Which excitation classes a density-matrix bound needs: SiS₂ with Si–S at 2.3 Å, (12e, 10o)

The model geometry is linear, with these bond lengths in Å: each Si–S 1.93. From there Si–S1 and Si–S2 are set to 2.3 Å, the pieces moving rigidly. H is the Coulomb Hamiltonian of 12 electrons in the 10 natural orbitals of a ¹Ag CASSCF/def2-SVP solution, with 17 inner orbitals (6 ag, 1 b₂g, 1 b₃g, 5 b₁u, 2 b₂u, 2 b₃u) kept full. This finite model is defined by its integrals in double precision, and its lower bounds say nothing about the continuum.

Orbitals (D2h labels; main atomic weights):
1 (ag): σ(Si–S); Si 3s 60%, S 3p 33%
2 (b₂u), 3 (b₃u): π(Si–S); S 3p 70%, Si 3p 30%
4 (b₂g), 5 (b₃g): nonbonding π; S 3p 99%
6 (b₁u): σ(Si–S); S 3p 67%, Si 3p 30%
7 (ag): σ*(Si–S); S 3p 66%, Si 3s 32%
8 (b₂u), 9 (b₃u): π*(Si–S); Si 3p 69%, S 3p 30%
10 (b₁u): σ*(Si–S); Si 3p 51%, S 3p 32%

The determinant Φ with occupations |2222220000⟩ lies at −1083.5633 hartree. E is H's lowest singlet eigenvalue, in millihartree (mEh) from there, and −E will be called the correlation energy. If operators are sorted by whether each index is filled or empty in Φ, which classes tighten the lower bound?

Energy bounds are rounded outwards (lower ones down, upper ones up). The gaps and percentages that follow come from the printed numbers.

⟨H⟩ is linear in the one- and two-electron density matrices (the moments), so its minimum under conditions that every state obeys is a lower bound, here certified in interval arithmetic. The minimizing moments are called the optimum. With annihilators a, occupations n = a†a and their total N, ⟨B†B⟩ ≥ 0 for any linear combination B of monomials aa (D), a†a† (Q) or a†a (G). For aaa (T1) or a†aa (T2), the three-electron terms cancel in ⟨B†B + BB†⟩ ≥ 0. The moments are spin-invariant, and obey the sum rules ⟨X(N − 12)⟩ = ⟨XS_z⟩ = 0 for X = 1 or a†a.

Full CI (1,844 ¹Ag functions) gives a state Ψ with the leading weights |2222220000⟩ 0.834, |2222111100⟩ 0.018, |2221211010⟩ 0.018, |2221120110⟩ 0.014, |2222202000⟩ 0.012, |2112220110⟩ 0.0087 and occupations 1.951, 1.949, 1.949, 1.942, 1.942, 1.903, 0.118, 0.108, 0.108, 0.030. Ψ proves E ≤ −134.74 and is numerically exact, so a lower bound's gap to that is its own slack. DQG gives E ≥ −163.4 in 0.2 s, a gap of 28.66 mEh, or 21% of the correlation energy.

Write o for an annihilator on the filled orbitals 1, 2, 3, 4, 5 and 6, and v for one on the empty 7, 8, 9 and 10. The column Φ has ⟨B†B⟩, or ⟨B†B + BB†⟩, in Φ for a monomial B on distinct spin orbitals. Moments are uncertified. Barring one class of monomials from the B of DQG gives:
class | monomials | Φ | E ≥ without it | factor on the gap
oo (D) | C(12,2) = 66 | 1 | −166.9 | ×1.12
ov (D) | 12×8 = 96 | 0 | −164.2 | ×1.03
vv (D) | C(8,2) = 28 | 0 | −167.0 | ×1.13
o†o† (Q) | C(12,2) = 66 | 0 | −182.4 | ×1.66
o†v† (Q) | 12×8 = 96 | 0 | −175.7 | ×1.43
v†v† (Q) | C(8,2) = 28 | 1 | −177.6 | ×1.50
o†o (G) | 12×12 = 144 | 0 | −1050 | ×31.9
o†v (G) | 12×8 = 96 | 0 | −838 | ×24.5
v†o (G) | 8×12 = 96 | 1 | −712 | ×20.1
v†v (G) | 8×8 = 64 | 0 | −746 | ×21.3

Without vv, the optimum violates D, for example on orbitals 1, 6 [σ(Si–S)] and 10 [σ*(Si–S)]. Take B₁ = a₁↓a₁↑, B₂ = a₆↓a₆↑ and B₃ = a₁₀↓a₁₀↑.
rounded mean of | Ψ | optimum
B₁†B₁ = n₁↑n₁↓ | 0.960 | 0.955
B₂†B₂ = n₆↑n₆↓ | 0.920 | 0.929
B₃†B₃ = n₁₀↑n₁₀↓ | 0.003 | 0.010
B₁†B₂ = a†₁↑a†₁↓a₆↓a₆↑ | 0.008 | 0.018
B₁†B₃ = a†₁↑a†₁↓a₁₀↓a₁₀↑ | −0.033 | −0.096
B₂†B₃ = a†₆↑a†₆↓a₁₀↓a₁₀↑ | −0.041 | −0.089
For B = B₁ + B₂ + 8B₃, the last column gives ⟨B†B⟩ = 0.955 + 0.929 + 64×0.010 + 2×0.018 − 16×0.096 − 16×0.089 = −0.400, against 0.904 in Ψ.

Without o†o†, the optimum violates Q, for example on orbitals 2, 3 [π(Si–S)] and 4, 5 [nonbonding π]. Take B₁ = a†₂↑a†₅↓ and B₂ = a†₃↑a†₄↓.
rounded mean of | Ψ | optimum
B₁†B₁ = (1−n₂↑)(1−n₅↓) = 1 − n₂↑ − n₅↓ + n₂↑n₅↓ | 0.002 | −0.004
B₂†B₂ = (1−n₃↑)(1−n₄↓) = 1 − n₃↑ − n₄↓ + n₃↑n₄↓ | 0.002 | −0.004
B₁†B₂ = a₅↓a₂↑a†₃↑a†₄↓ = a†₃↑a†₄↓a₅↓a₂↑ | 0.001 | −0.026
The last column's −0.004 for B₁ is already impossible, and the cross term makes it worse. For B = B₁ + B₂, ⟨B†B⟩ = −0.004 − 0.004 − 2×0.026 = −0.060, against 0.006 in Ψ.

Without o†o, the optimum violates G, for example on orbitals 4, 5 [nonbonding π]. For B = a†₄↑a₅↑, B†B = (1−n₄↑)n₅↑ = n₅↑ − n₄↑n₅↑ has the mean 0.023 in Ψ, but −0.181 in that optimum.

Now add one three-index class to DQG. An eigenvalue is the least value of a condition's mean square over B with coefficients of norm 1, here at the DQG optimum (– if above −10⁻⁵).
class | monomials | Φ | eigenvalue | E ≥ | gap closed
ooo (T1) | C(12,3) = 220 | 1 | – | −163.4 | 0%
oov (T1) | C(12,2)×8 = 528 | 0 | −0.011 | −162.1 | 4.5%
ovv (T1) | 12×C(8,2) = 336 | 0 | −0.0089 | −162.1 | 4.5%
vvv (T1) | C(8,3) = 56 | 1 | – | −163.4 | 0%
o†oo (T2) | 12×C(12,2) = 792 | 0 | −0.0093 | −163.2 | 0.7%
o†ov (T2) | 12×12×8 = 1152 | 0 | −0.013 | −160.6 | 9.8%
o†vv (T2) | 12×C(8,2) = 336 | 1 | – | −163.4 | 0%
v†oo (T2) | 8×C(12,2) = 528 | 1 | – | −163.4 | 0%
v†ov (T2) | 8×12×8 = 768 | 0 | −0.0080 | −162.5 | 3.1%
v†vv (T2) | 8×C(8,2) = 224 | 0 | – | −163.4 | 0%

Within o†ov, the DQG optimum violates T2, for example on orbitals 1 [σ(Si–S)] and 7 [σ*(Si–S)]. For B = a†₁↓a₇↑a₁↑ (braces are anticommutators), {B†, B} = n₁↑(1−n₁↓)n₇↑ + (1−n₁↑)n₁↓(1−n₇↑) = n₁↓ − n₁↑n₁↓ + n₁↑n₇↑ − n₁↓n₇↑ has the mean 0.007 in Ψ, but −0.005 in that optimum. Alone, this inequality gains next to nothing.

Two classes in the same B also bring their cross terms. The best six of the 21 pairs within T1 or T2:
pair | their separate shares | E ≥ | gap closed
o†ov with v†vv | 9.8% and 0% | −156.6 | 24%
o†ov with v†oo | 9.8% and 0% | −157.5 | 21%
o†oo with v†ov | 0.7% and 3.1% | −157.7 | 20%
o†ov with v†ov | 9.8% and 3.1% | −157.7 | 20%
oov with ovv | 4.5% and 4.5% | −159.2 | 15%
o†oo with o†ov | 0.7% and 9.8% | −159.4 | 14%

Across o†ov and v†vv, the DQG optimum violates T2, for example on orbitals 1, 6 [σ(Si–S)] and 7, 10 [σ*(Si–S)]. Take B₁ = a†₆↓a₁₀↑a₁↑ and B₂ = a†₁₀↓a₁₀↑a₇↑.
rounded mean of | Ψ | DQG
{B₁†, B₁} = n₁↑(1−n₆↓)n₁₀↑ + (1−n₁↑)n₆↓(1−n₁₀↑) = n₆↓ − n₁↑n₆↓ + n₁↑n₁₀↑ − n₆↓n₁₀↑ | 0.0203 | 0.0249
{B₂†, B₂} = n₇↑n₁₀↑(1−n₁₀↓) + (1−n₇↑)(1−n₁₀↑)n₁₀↓ | 0.0080 | 0.0026
{B₁†, B₂} = [n₁₀↑ + (1−n₁₀↑)]a†₁↑a†₁₀↓a₇↑a₆↓ = a†₁↑a†₁₀↓a₇↑a₆↓ | −0.0076 | −0.0131
In the last column the cross term's size exceeds the Cauchy–Schwarz limit √(0.0249×0.0026) = 0.0080. For B = B₁ + 2B₂, ⟨B†B + BB†⟩ = 0.0249 + 4×0.0026 − 4×0.0131 = −0.0171, against 0.0219 in Ψ. Alone, this 2×2 block gains next to nothing.

Across o†ov and v†oo, the DQG optimum violates T2, for example on orbitals 1 [σ(Si–S)], 2 [π(Si–S)], 7 [σ*(Si–S)] and 8 [π*(Si–S)]. Take B₁ = a†₇↓a₂↑a₁↑, B₂ = a†₁↓a₇↑a₂↑ and B₃ = a†₁↓a₈↑a₁↑.
rounded mean of | Ψ | DQG
{B₁†, B₁} = n₁↑n₂↑(1−n₇↓) + (1−n₁↑)(1−n₂↑)n₇↓ = n₇↓ + n₁↑n₂↑ − n₁↑n₇↓ − n₂↑n₇↓ | 0.9056 | 0.8895
{B₂†, B₂} = (1−n₁↓)n₂↑n₇↑ + n₁↓(1−n₂↑)(1−n₇↑) | 0.0224 | 0.0273
{B₃†, B₃} = n₁↑(1−n₁↓)n₈↑ + (1−n₁↑)n₁↓(1−n₈↑) | 0.0173 | 0.0088
{B₁†, B₂} = [n₂↑ + (1−n₂↑)]a†₁↑a†₁↓a₇↓a₇↑ = a†₁↑a†₁↓a₇↓a₇↑ | −0.0484 | −0.0155
{B₁†, B₃} = −[n₁↑ + (1−n₁↑)]a†₁↓a†₂↑a₈↑a₇↓ = −a†₁↓a†₂↑a₈↑a₇↓ | −0.0544 | −0.0743
{B₂†, B₃} = [(1−n₁↓) + n₁↓]a†₂↑a†₇↑a₈↑a₁↑ = a†₂↑a†₇↑a₈↑a₁↑ | 0.0152 | 0.0168
For B = B₁ − 4B₂ + 8B₃, the last column gives ⟨B†B + BB†⟩ = 0.8895 + 16×0.0273 + 64×0.0088 + 8×0.0155 − 16×0.0743 − 64×0.0168 = −0.2505, against 0.9152 in Ψ. Alone, this 3×3 block gains next to nothing.

From the best pair, classes are added according to the eigenvalue that they expose at the last optimum.
added | eigenvalue | spin-adapted operators | E ≥ | gap over −E | DQG gap closed | seconds
o†ov, v†vv | −0.017 | 520 | −156.6 | 16% | 24% | 0.4
v†oo | −0.015 | 724 | −150.74 | 12% | 44% | 0.8
v†ov | −0.0081 | 1012 | −146.20 | 8.5% | 60% | 1.5
o†oo | −0.0060 | 1318 | −140.52 | 4.3% | 80% | 2.2
o†vv | −0.0012 | 1450 | −137.81 | 2.3% | 89% | 2.7
ooo, oov, ovv, vvv | not calculated | 1900 | −137.81 | 2.3% | 89% | 2.5

With 27% of the operators, o†ov and v†vv bring 27% of what all of T1 and T2 bring.